The order of the levels of a one-electron model of Ts

In the continuum in three dimensions, H = −½∇² + V(r) in atomic units, with V(r) = −(1 + 116/(1 + 5(e^(1.4r) − 1)))/r. The parameters are round model values. A level's label starts with its number of radial nodes plus ℓ + 1. In what order do the bound levels come, as 117 spin-½ particles fill them, and how short a proof does each step have?

Bounds are rounded outwards (lower ones down, upper ones up), and each staircase's heights away from the curve that it bounds, sometimes with an extra margin. Gaps between levels come from the printed numbers.

At a fixed energy ε, w = √r times the radial function obeys w″ = Qw in the variable ln r, with Q = (ℓ + ½)² + 2r²(V − ε). By Sturm's theorem its zeros count the sector's levels below ε, and raising Q can only remove zeros. So a staircase above Q can prove that one level is below ε, and a staircase below Q that the next is above. The table lists consecutive levels from a validated integration, leaving out the deepest, with the running number of states. It then gives the gap to the next level, between the middles of their intervals and relative to the lower one's binding energy, a separating ε, and the fewest steps found for the two staircases, with at most 60 each and round radii.

level | E between | states | gap | ε | steps
5d | −10.90 and −10.89 | 78 | 67% | −6 | 16 + 15
5f | −3.627 and −3.626 | 92 | 7.1% | – | none found
6s | −3.368 and −3.367 | 94 | 31% | – | none found
6p | −2.320 and −2.319 | 100 | 71% | −1.2 | 30 + 35
6d | −0.6649 and −0.6648 | 110 | 56% | – | none found
7s | −0.2907 and −0.2906 | 112 | 50% | – | none found
7p | −0.1453 and −0.1452 | 118 | 43% | – | none found
8s | −0.08341 and −0.08340 | 120 | 30% | – | none found
8p | −0.05812 and −0.05811 | 126 | 4.4% | – | none found
7d | −0.05555 and −0.05554 | 136 | – | – | –
In this model the 117 particles leave one place free in 7p.

One of these pairs of staircases is written out below. On a step of height ±k², let a be k times its length in ln r. Then y = w′/w becomes k(y + k tanh a)/(k + y tanh a) for +k², and k(y − k tan a)/(k + y tan a) for −k². A finite first step starts w at y = k, and the last step adds a zero if it's entered with y < −k. A wall is an infinitely high step, which starts w at zero or ends the count. Each row gives the radius where a step ends, its height (proved in interval arithmetic), a, the new y and the zeros so far. The proof itself uses unrounded a and y.

For 5d < −6, Q = 6.25 − 2r + 12r² − 232r/(5e^(1.4r) − 4), and a staircase above Q must give at least three zeros:
r | height | a | y | zeros
0.025 | 6.3 | – | 2.510 | 0
0.038 | 1.3 | 0.4774 | 1.525 | 0
0.049 | −0.7 | 0.2127 | 0.9647 | 0
0.06 | −2.2 | 0.3004 | 0.4205 | 0
0.072 | −3.5 | 0.3411 | −0.2256 | 0
0.085 | −4.7 | 0.3598 | −1.084 | 0
0.16 | −5.9 | 1.536 | 5.990 | 1
0.2 | −10.2 | 0.7127 | 1.233 | 1
0.46 | −11.4 | 2.812 | 2.727 | 2
0.57 | −9.6 | 0.6643 | 0.1780 | 2
0.67 | −7.4 | 0.4397 | −1.069 | 2
0.78 | −4.6 | 0.3260 | −2.157 | 2
0.92 | −0.5 | 0.1167 | −3.488 | 2
1.15 | 7.2 | 0.5988 | −6.766 | 2
1.8 | 34.4 | 2.628 | 6.791 | 3
∞ | wall | – | – | 3

For 5f > −6, Q = 12.25 − 2r + 12r² − 232r/(5e^(1.4r) − 4), and a staircase below Q must give at most one zero:
r | height | a | y | zeros
0.058 | 2.71 | – | 1.646 | 0
0.078 | 0.69 | 0.2461 | 1.249 | 0
0.094 | −0.64 | 0.1493 | 0.9143 | 0
0.11 | −1.76 | 0.2085 | 0.5529 | 0
0.125 | −2.64 | 0.2077 | 0.1964 | 0
0.145 | −3.62 | 0.2824 | −0.3453 | 0
0.165 | −4.41 | 0.2713 | −0.9741 | 0
0.2 | −5.41 | 0.4474 | −2.616 | 0
0.45 | −6.57 | 2.079 | 0.7022 | 1
0.53 | −5.6 | 0.3872 | −0.2344 | 1
0.61 | −4.36 | 0.2935 | −0.8960 | 1
0.71 | −2.78 | 0.2531 | −1.542 | 1
0.84 | −0.45 | 0.1128 | −2.187 | 1
1.05 | 3.07 | 0.3910 | −2.866 | 1
∞ | 9.65 | – | k ≈ 3.106 | 1